Density-matrix bounds for HNONH as the N1–O bond stretches, (6e, 5o)

The model geometry is planar C2v, with these bond lengths in Å: each N–O 1.27; N1–H1, N2–H2 1.04. Angles: N2–O–N1 129°, H1–N1–O 107°. Dihedral: N2–O–N1–H1 0°. From there N1–O is set to r = 1.1, 1.27, 1.5, 1.8, 2.2, 2.5 and 3.2 Å, the pieces moving rigidly. At each point H is the Coulomb Hamiltonian of 6 electrons in the 5 natural orbitals of a ¹A′ CASSCF/cc-pVDZ solution, with 9 inner orbitals (9 a′) kept full. This finite model is defined by its integrals in double precision, and its lower bounds say nothing about the continuum.

Orbitals at 1.27 Å (Cs labels; main atomic weights):
1 (a″): π(N–O); O 2p 74%, N1 2p 15%
2 (a′): σ(N1–O); O 2p 51%, N1 2p 38%
3 (a″): nonbonding π; N2 2p 51%, N1 2p 48%
4 (a″): π*(N–O); N2 2p 38%, N1 2p 36%
5 (a′): σ*(N1–O); N1 2p 45%, O 2p 25%

E(r) is H's lowest singlet eigenvalue, in millihartree (mEh) from −184.685 hartree. The correlation energy will mean its depth below the restricted Hartree–Fock solution of H that is reached from Φ, the closed-shell determinant of these orbitals with most weight in that state. How do the lower bounds hold up along this path, and do MP2 or coupled cluster fall below them?

Energy bounds are rounded outwards (lower ones down, upper ones up), and MP2, CCSD and CCSD(T) energies towards E. The bounds' gaps, and the percentages that follow, come from the printed numbers.

⟨H⟩ is linear in the one- and two-electron density matrices (the moments), so its minimum under conditions that every state obeys is a lower bound, here certified in interval arithmetic. The minimizing moments are called the optimum. With annihilators a, occupations n = a†a and their total N, ⟨B†B⟩ ≥ 0 for any linear combination B of monomials aa (D), a†a† (Q) or a†a (G). For aaa (T1) or a†aa (T2), the three-electron terms cancel in ⟨B†B + BB†⟩ ≥ 0. The moments are spin-invariant, and obey the sum rules ⟨X(N − 6)⟩ = ⟨XS_z⟩ = 0 for X = 1 or a†a.

Full CI gives the trial state Ψ (¹A′), which is numerically exact, so the gaps below are the lower bounds' own slack.
r | natural occupations | weight of Φ | correlation energy | E ≤
1.1 Å | 1.99 1.99 1.86 0.15 0.01 | 0.92 | 87.0 | −61.717
1.27 Å | 1.98 1.97 1.75 0.26 0.03 | 0.86 | 119 | −122.802
1.5 Å | 1.97 1.93 1.67 0.36 0.07 | 0.80 | 143 | −110.101
1.8 Å | 1.96 1.80 1.53 0.50 0.20 | 0.68 | 132 | −72.303
2.2 Å | 1.99 1.41 1.16 0.84 0.59 | 0.39 | 115 | −57.708
2.5 Å | 2.00 1.22 1.06 0.94 0.78 | 0.28 | 116 | −59.665
3.2 Å | 2.00 1.06 1.01 0.99 0.94 | 0.21 | 119 | −62.068

Lower bounds, with each gap as a share of the correlation energy:
r | DQ | DQG | DQG+T1 | DQG+T1+T2
1.1 Å | −173.8 (129%) | −63.507 (2.1%) | −62.408 (0.79%) | −61.785 (0.078%)
1.27 Å | −288.2 (139%) | −125.78 (2.5%) | −124.026 (1.0%) | −122.993 (0.16%)
1.5 Å | −389 (195%) | −116.14 (4.2%) | −112.47 (1.7%) | −110.625 (0.37%)
1.8 Å | −534 (350%) | −84.10 (8.9%) | −75.70 (2.6%) | −73.064 (0.58%)
2.2 Å | −676 (538%) | −66.10 (7.3%) | −59.054 (1.2%) | −57.964 (0.22%)
2.5 Å | −735 (582%) | −63.42 (3.2%) | −60.067 (0.35%) | −59.735 (0.060%)
3.2 Å | −815 (633%) | −62.413 (0.29%) | −62.093 (0.021%) | −62.074 (0.0050%)
mean seconds | 0.04 | 0.09 | 0.1 | 0.4

Next is the DQG optimum, uncertified. An eigenvalue is the least value of a condition's mean square over B with coefficients of norm 1 (– if above −10⁻⁵).
r | DQG gap | largest difference from Ψ's occupations | T1 eigenvalue | T2 eigenvalue | gap closed by T1
1.1 Å | 1.790 | 0.0033 | −0.0015 | −0.0026 | 61%
1.27 Å | 2.978 | 0.0049 | −0.0037 | −0.0057 | 59%
1.5 Å | 6.039 | 0.012 | −0.011 | −0.017 | 61%
1.8 Å | 11.797 | 0.034 | −0.037 | −0.052 | 71%
2.2 Å | 8.392 | 0.090 | −0.081 | −0.12 | 84%
2.5 Å | 3.755 | 0.098 | −0.090 | −0.13 | 89%
3.2 Å | 0.345 | 0.035 | −0.075 | −0.13 | 93%

At 1.27 Å, Ψ has the leading weights |22200⟩ 0.856, |22020⟩ 0.119, |11211⟩ 0.0078 (digits are occupations of that point's natural orbitals, in order). The DQG optimum violates T2, for example on orbitals 2 [σ(N1–O)], 3 [nonbonding π] and 5 [σ*(N1–O)]. Take B₁ = a†₃↓a₃↑a₂↑ and B₂ = a†₅↓a₅↑a₂↑ (braces are anticommutators).
rounded mean of | Ψ | DQG
{B₁†, B₁} = n₂↑n₃↑(1−n₃↓) + (1−n₂↑)(1−n₃↑)n₃↓ = n₃↓ + n₂↑n₃↑ − n₂↑n₃↓ − n₃↑n₃↓ | 0.0013 | 0.0006
{B₂†, B₂} = n₂↑n₅↑(1−n₅↓) + (1−n₂↑)(1−n₅↑)n₅↓ | 0.0005 | 0.0000
{B₁†, B₂} = [n₂↑ + (1−n₂↑)]a†₃↑a†₅↓a₅↑a₃↓ = a†₃↑a†₅↓a₅↑a₃↓ | 0.0004 | 0.0014
In the last column B₂ has a mean square of about zero, which by Cauchy–Schwarz leaves no room for such a cross term. For B = B₁ − B₂, ⟨B†B + BB†⟩ = 0.0006 + 0.0000 − 2×0.0014 = −0.0022, against 0.0010 in Ψ. Alone, this 2×2 block gives E ≥ −125.64, closing 4.7% of the gap.

That optimum also violates T1, for example on orbitals 2 [σ(N1–O)], 3 [nonbonding π], 4 [π*(N–O)] and 5 [σ*(N1–O)]. Take B₁ = a₄↑a₂↓a₂↑ and B₂ = a₅↑a₃↓a₂↑.
rounded mean of | Ψ | DQG
{B₁†, B₁} = n₂↑n₂↓n₄↑ + (1−n₂↑)(1−n₂↓)(1−n₄↑) = 1 − n₂↑ − n₂↓ − n₄↑ + n₂↑n₂↓ + n₂↑n₄↑ + n₂↓n₄↑ | 0.1298 | 0.1332
{B₂†, B₂} = n₂↑n₃↓n₅↑ + (1−n₂↑)(1−n₃↓)(1−n₅↑) | 0.0006 | −0.0002
{B₁†, B₂} = [n₂↑ + (1−n₂↑)]a†₂↓a†₄↑a₅↑a₃↓ = a†₂↓a†₄↑a₅↑a₃↓ | −0.0047 | −0.0081
The last column's −0.0002 for B₂ is already impossible, and the cross term makes it worse. For B = B₁ + 10B₂, ⟨B†B + BB†⟩ = 0.1332 − 100×0.0002 − 20×0.0081 = −0.0488, against 0.0958 in Ψ. Alone, this 2×2 block gives E ≥ −125.69, closing 3.0% of the gap.

At 1.8 Å, where the DQG gap is largest in mEh, Ψ has the leading weights |22200⟩ 0.683, |22020⟩ 0.173, |21111⟩ 0.035. The DQG optimum violates T2, for example on orbitals 3 [nonbonding π], 4 [π*(N–O)] and 5 [σ*(N1–O)]. Take B₁ = a†₃↓a₅↑a₄↑, B₂ = a†₄↓a₅↑a₃↑ and B₃ = a†₄↓a₅↑a₄↑.
rounded mean of | Ψ | DQG
{B₁†, B₁} = (1−n₃↓)n₄↑n₅↑ + n₃↓(1−n₄↑)(1−n₅↑) = n₃↓ − n₃↓n₄↑ − n₃↓n₅↑ + n₄↑n₅↑ | 0.717 | 0.716
{B₂†, B₂} = n₃↑(1−n₄↓)n₅↑ + (1−n₃↑)n₄↓(1−n₅↑) | 0.218 | 0.203
{B₃†, B₃} = n₄↑(1−n₄↓)n₅↑ + (1−n₄↑)n₄↓(1−n₅↑) | 0.013 | 0.007
{B₁†, B₂} = −[n₅↑ + (1−n₅↑)]a†₄↑a†₄↓a₃↓a₃↑ = −a†₄↑a†₄↓a₃↓a₃↑ | 0.370 | 0.353
{B₁†, B₃} = −[n₄↑n₅↑ − (1−n₄↑)(1−n₅↑)]a†₄↓a₃↓ = (1 − n₄↑ − n₅↑)a†₄↓a₃↓ | 0.041 | 0.004
{B₂†, B₃} = [(1−n₄↓)n₅↑ − n₄↓(1−n₅↑)]a†₃↑a₄↑ = −(n₄↓ − n₅↑)a†₃↑a₄↑ | 0.027 | 0.038
For B = B₁ − 2B₂ + 3B₃, the last column gives ⟨B†B + BB†⟩ = 0.716 + 4×0.203 + 9×0.007 − 4×0.353 + 6×0.004 − 12×0.038 = −0.253, against 0.148 in Ψ. Alone, this 3×3 block gives E ≥ −82.82, closing 11% of the gap.

That optimum also violates T1, for example on orbitals 2 [σ(N1–O)], 3 [nonbonding π], 4 [π*(N–O)] and 5 [σ*(N1–O)]. Take B₁ = a₄↓a₃↑a₂↑ and B₂ = a₅↓a₅↑a₂↑.
rounded mean of | Ψ | DQG
{B₁†, B₁} = n₂↑n₃↑n₄↓ + (1−n₂↑)(1−n₃↑)(1−n₄↓) = 1 − n₂↑ − n₃↑ − n₄↓ + n₂↑n₃↑ + n₂↑n₄↓ + n₃↑n₄↓ | 0.016 | 0.016
{B₂†, B₂} = n₂↑n₅↑n₅↓ + (1−n₂↑)(1−n₅↑)(1−n₅↓) | 0.003 | 0.003
{B₁†, B₂} = [n₂↑ + (1−n₂↑)]a†₃↑a†₄↓a₅↓a₅↑ = a†₃↑a†₄↓a₅↓a₅↑ | −0.001 | 0.017
In the last column the cross term's size exceeds the Cauchy–Schwarz limit √(0.016×0.003) = 0.007. For B = B₁ − B₂, ⟨B†B + BB†⟩ = 0.016 + 0.003 − 2×0.017 = −0.015, against 0.021 in Ψ. Alone, this 2×2 block gives E ≥ −83.70, closing 3.4% of the gap.

At 3.2 Å, Ψ has the leading weights |21111⟩ 0.247, |22200⟩ 0.206, |22020⟩ 0.200. The DQG optimum violates T1, for example on orbitals 2 [σ(N1–O)], 3 [mixed π], 4 [π*(N–O)] and 5 [σ*(N1–O)]. Take B₁ = a₄↓a₄↑a₂↑ and B₂ = a₅↓a₄↑a₃↑.
rounded mean of | Ψ | DQG
{B₁†, B₁} = n₂↑n₄↑n₄↓ + (1−n₂↑)(1−n₄↑)(1−n₄↓) = 1 − n₂↑ − n₄↑ − n₄↓ + n₂↑n₄↑ + n₂↑n₄↓ + n₄↑n₄↓ | 0.375 | 0.493
{B₂†, B₂} = n₃↑n₄↑n₅↓ + (1−n₃↑)(1−n₄↑)(1−n₅↓) | 0.165 | 0.007
{B₁†, B₂} = [n₄↑ + (1−n₄↑)]a†₂↑a†₄↓a₅↓a₃↑ = a†₂↑a†₄↓a₅↓a₃↑ | 0.248 | 0.173
In the last column the cross term's size exceeds the Cauchy–Schwarz limit √(0.493×0.007) = 0.059. For B = B₁ − 2B₂, ⟨B†B + BB†⟩ = 0.493 + 4×0.007 − 4×0.173 = −0.171, against 0.043 in Ψ. Alone, this 2×2 block, the better of two tried, gives E ≥ −62.365, closing 14% of the gap.

MP2, CCSD (iterated from the CISD amplitudes) and CCSD(T) are floating-point values for the same H, on the restricted Hartree–Fock solution that Φ relaxes to. A – means that the method was not run, the reference being too poor, or did not converge.
r | HOMO–LUMO gap (hartree) | MP2 | CCSD | CCSD(T)
1.1 Å | 0.51 | −39.5 | −60.51 | −61.37
1.27 Å | 0.44 | −88.4 | −118.6 | −121.97
1.5 Å | 0.39 | −54.8 | −96.1 | −108.16
1.8 Å | 0.41 | 15.5 | −42.7 | −54.3
2.2 Å | 0.46 | 24.6 | −27.8 | −32.1
2.5 Å | 0.49 | 25.1 | – | –
3.2 Å | 0.51 | 25.9 | – | –
All the values shown lie above the upper bounds, and so above E.

One point's lower bound and another's upper bound enclose E(3.2 Å) − E(1.27 Å), which the trial energies put at 60.734.
conditions | at least | at most | width over that
DQG | −62.413 − (−122.802) = 60.389 | −62.068 − (−125.78) = 63.712 | 5.5%
DQG+T1 | −62.093 − (−122.802) = 60.709 | −62.068 − (−124.026) = 61.958 | 2.1%
DQG+T1+T2 | −62.074 − (−122.802) = 60.728 | −62.068 − (−122.993) = 60.925 | 0.32%
DQG proves that 1.27 Å is the lowest of these points in this orbital space, whereas DQ cannot rule out 1.1 Å, 1.5 Å, 1.8 Å, 2.2 Å, 2.5 Å or 3.2 Å.